The Neumann gap of a polyomino of 16 squares

· A B · · ·
· C D E · ·
· F G H · ·
· I J K L ·
M N · · O P

With ∂ψ/∂n = 0 on the boundary of these 16 unit squares, the continuum −∇² has λ₁ = 0. Bound λ₂. Where is its eigenfunction steepest?

Bounds are rounded outwards (lower ones down, upper ones up). Widths come from the printed bounds.

Let m be the mean of ψ on a square. Over adjacent pairs, Σ(m − m′)² ≤ ∫|∇ψ|², and the variance within the squares is at most ∫|∇ψ|²/π². Adding the variances between and within them gives 1/λ₂ ≤ 1/a + 1/π², where a is the gap of the squares' graph Laplacian.

Dropping AC, CF, EH, IJ and JK leaves a tree. Join every pair of squares by its path. By Cauchy–Schwarz, 16/a is at most the largest total length of the paths through one link.

link | smaller side | sizes | each side's summed distances to it | total length
GH | HKLOP | 5, 11 | 10, 21 | 5×11 + 11×10 + 5×21 = 270
HK | KLOP | 4, 12 | 6, 32 | 4×12 + 12×6 + 4×32 = 248
DG | ABCDE | 5, 11 | 5, 26 | 5×11 + 11×5 + 5×26 = 240
FG | FIMN | 4, 12 | 6, 26 | 4×12 + 12×6 + 4×26 = 224
KL | LOP | 3, 13 | 3, 44 | 3×13 + 13×3 + 3×44 = 210
FI | IMN | 3, 13 | 3, 38 | 3×13 + 13×3 + 3×38 = 192
LO | OP | 2, 14 | 1, 57 | 2×14 + 14×1 + 2×57 = 156
IN | MN | 2, 14 | 1, 51 | 2×14 + 14×1 + 2×51 = 144
BD | AB | 2, 14 | 1, 39 | 2×14 + 14×1 + 2×39 = 120
OP | P | 1, 15 | 0, 71 | 15 + 71 = 86
MN | M | 1, 15 | 0, 65 | 15 + 65 = 80
AB | A | 1, 15 | 0, 53 | 15 + 53 = 68
CD | C | 1, 15 | 0, 41 | 15 + 41 = 56
DE | E | 1, 15 | 0, 41 | 15 + 41 = 56
GJ | J | 1, 15 | 0, 35 | 15 + 35 = 50

So a ≥ 8/135 and λ₂ ≥ 0.0589. The full Laplacian has the diagonal (2, 2, 3, 4, 2, 3, 4, 3, 3, 3, 3, 2, 1, 2, 2, 1). With 0.163 taken off it, the pivots are 1.84, 1.29, 2.06, 2.08, 1.36, 2.04, 2.16, 0.995, 1.73, 0.076, −70.9, 1.85, 0.837, 0.588, 1.20, 0.0011. Only K's is negative, so a > 0.163 and λ₂ ≥ 0.160. From above, try a bilinear ψ with these corner values:

  ·  −7  −7  −6   ·   ·   ·
  ·  −7  −6  −5  −3   ·   ·
  ·  −6  −5  −2  −1   ·   ·
  ·  −6  −4   1   7  14   ·
−10  −8  −5   2  13  18  22
−10  −9  −8   ·  19  20  22

Summed from A to P, ∫|∇ψ|² = (4 + 12 + 12 + 52 + 52 + 16 + 124 + 280 + 52 + 220 + 532 + 370 + 16 + 52 + 166 + 64)/6 = 1012/3, ∫ψ² = (1642 + 1302 + 1302 + 754 + 298 + 1000 + 286 + 190 + 1216 + 190 + 1450 + 6268 + 3088 + 2050 + 11104 + 15160)/36 = 11825/9 and ∫ψ = 1/4. Without its mean, ψ gives λ₂ ≤ 0.257. On triangles of diameter h, Crouzeix–Raviart elements with Liu's correction, and conforming linear ones, give these lower and upper bounds:

h | edges | lower | upper | width/upper | time
1 | 108 | 0.192 | 0.259 | 26% | 7 ms
1/2 | 408 | 0.208 | 0.235 | 11% | 10 ms
1/4 | 1584 | 0.215 | 0.226 | 4.9% | 30 ms
1/8 | 6240 | 0.2185 | 0.2226 | 1.8% | 0.2 s (also bounding λ₃ to λ₆)

As the last mesh also gives λ₃ ≥ 0.343, the level is simple. An accurate trial state spends these percentages of its kinetic energy in each square, uncertified:

 · <1  1  ·  ·  ·
 · <1  2  2  ·  ·
 ·  1  4 11  ·  ·
 ·  3 10 28 21  ·
 1  2  ·  · 11  3

H, K and L take 60% of it, on 19% of the area.